Two strictly correlated electrons in a triple dot

In the continuous plane, the density ρ is a sum of normalized Gaussians ∝ exp(−a|r − R|²) with centres R on the z axis: weight 0.8 with a = 1 at z = 0, weight 0.4 with a = 4 at z = 1.5 and weight 0.8 with a = 2 at z = 5.5. At distance d the two electrons repel with 1/d. V is the least mean repulsion of any plan, a joint distribution of their positions with density ρ.

Bounds on V are rounded outwards (lower ones down, upper ones up). Percentages come from the printed numbers.

Let s be the distance from the z axis. Each electron has ⟨z⟩ = 2.5, a variance of 6.63 in z, and ⟨s²⟩ = 0.325. The mean d² is at most 4(6.63 + 0.325), which would need a fixed centre of mass. As 1/d is falling and convex in d², V ≥ 0.189, which misses by 16% of V (in percentages, the best upper bound below stands for V). Independent electrons would repel by 0.809 (uncertified).

Putting them on opposite sides of the axis keeps ρ and maximizes d² = (z − z′)² + (s + s′)², which leaves a transport problem in the half-plane of (z, s). On a mesh, a plan that pairs cells gives an upper bound. A bilinear Kantorovich potential with u(r) + u(r′) ≤ 1/d everywhere gives V ≥ ∫ρu. Both allow for the curvature of 1/d, at most 2/d³, inside the cells, and for the density beyond the mesh.
cells | V ≥ | V ≤ | gap/V | time
18×6 | 0.2081 | 0.2261 | 8.0% | 0.2 s
30×10 | 0.2207 | 0.2247 | 1.8% | 0.5 s
48×16 | 0.22313 | 0.22421 | 0.48% | 4 s
72×24 | 0.22363 | 0.22406 | 0.19% | 45 s
108×36 | 0.223796 | 0.223992 | 0.088% | 590 s

Moving the dots, with their shapes fixed (72×24 cells):
centres | V ≥ | V ≤
0, 0.375, 1.375 | 0.5637 | 0.5657
0, 0.75, 2.75 | 0.3771 | 0.3781
0, 2.25, 8.25 | 0.1603 | 0.1607

The rest is uncertified, from the finest mesh. For an electron at a given z, the table has the density per unit length, the mean number to its left, its partner's mean position and distance, u on and off the axis, and half the Hartree potential on the axis, which an independent partner would give. Only the potentials' slopes are comparable.
z | per length | number to the left | partner's z | distance | u, s = 0 | u, s = 0.4 | ½v_H
−1 | 0.17 | 0.06 | 1.8 | 3.0 | 0.126 | 0.121 | 0.60
0 | 0.45 | 0.40 | 4.9 | 5.1 | 0.183 | 0.182 | 0.92
1 | 0.33 | 0.77 | 5.4 | 4.7 | 0.221 | 0.220 | 1.00
2 | 0.17 | 1.17 | −0.7 | 2.9 | 0.207 | 0.198 | 0.79
3 | 0.0001 | 1.20 | −0.6 | 3.8 | 0.110 | 0.106 | 0.44
4 | 0.01 | 1.20 | −0.6 | 4.7 | 0.054 | 0.052 | 0.47
5 | 0.39 | 1.33 | −0.2 | 5.3 | 0.016 | 0.015 | 0.93
6 | 0.39 | 1.87 | 1.3 | 4.8 | −0.022 | −0.023 | 0.90

The plan has a correlation coefficient of −0.61 along the axis and −0.88 across it. Its mean d² is 22.59, against the limit of 27.8, and d has mean 4.676 and spread 0.85. With 1.20 electrons below z = 3.5, both lie on one side of it with probability 0.20; the least possible is 0.20, and independence gives 0.52.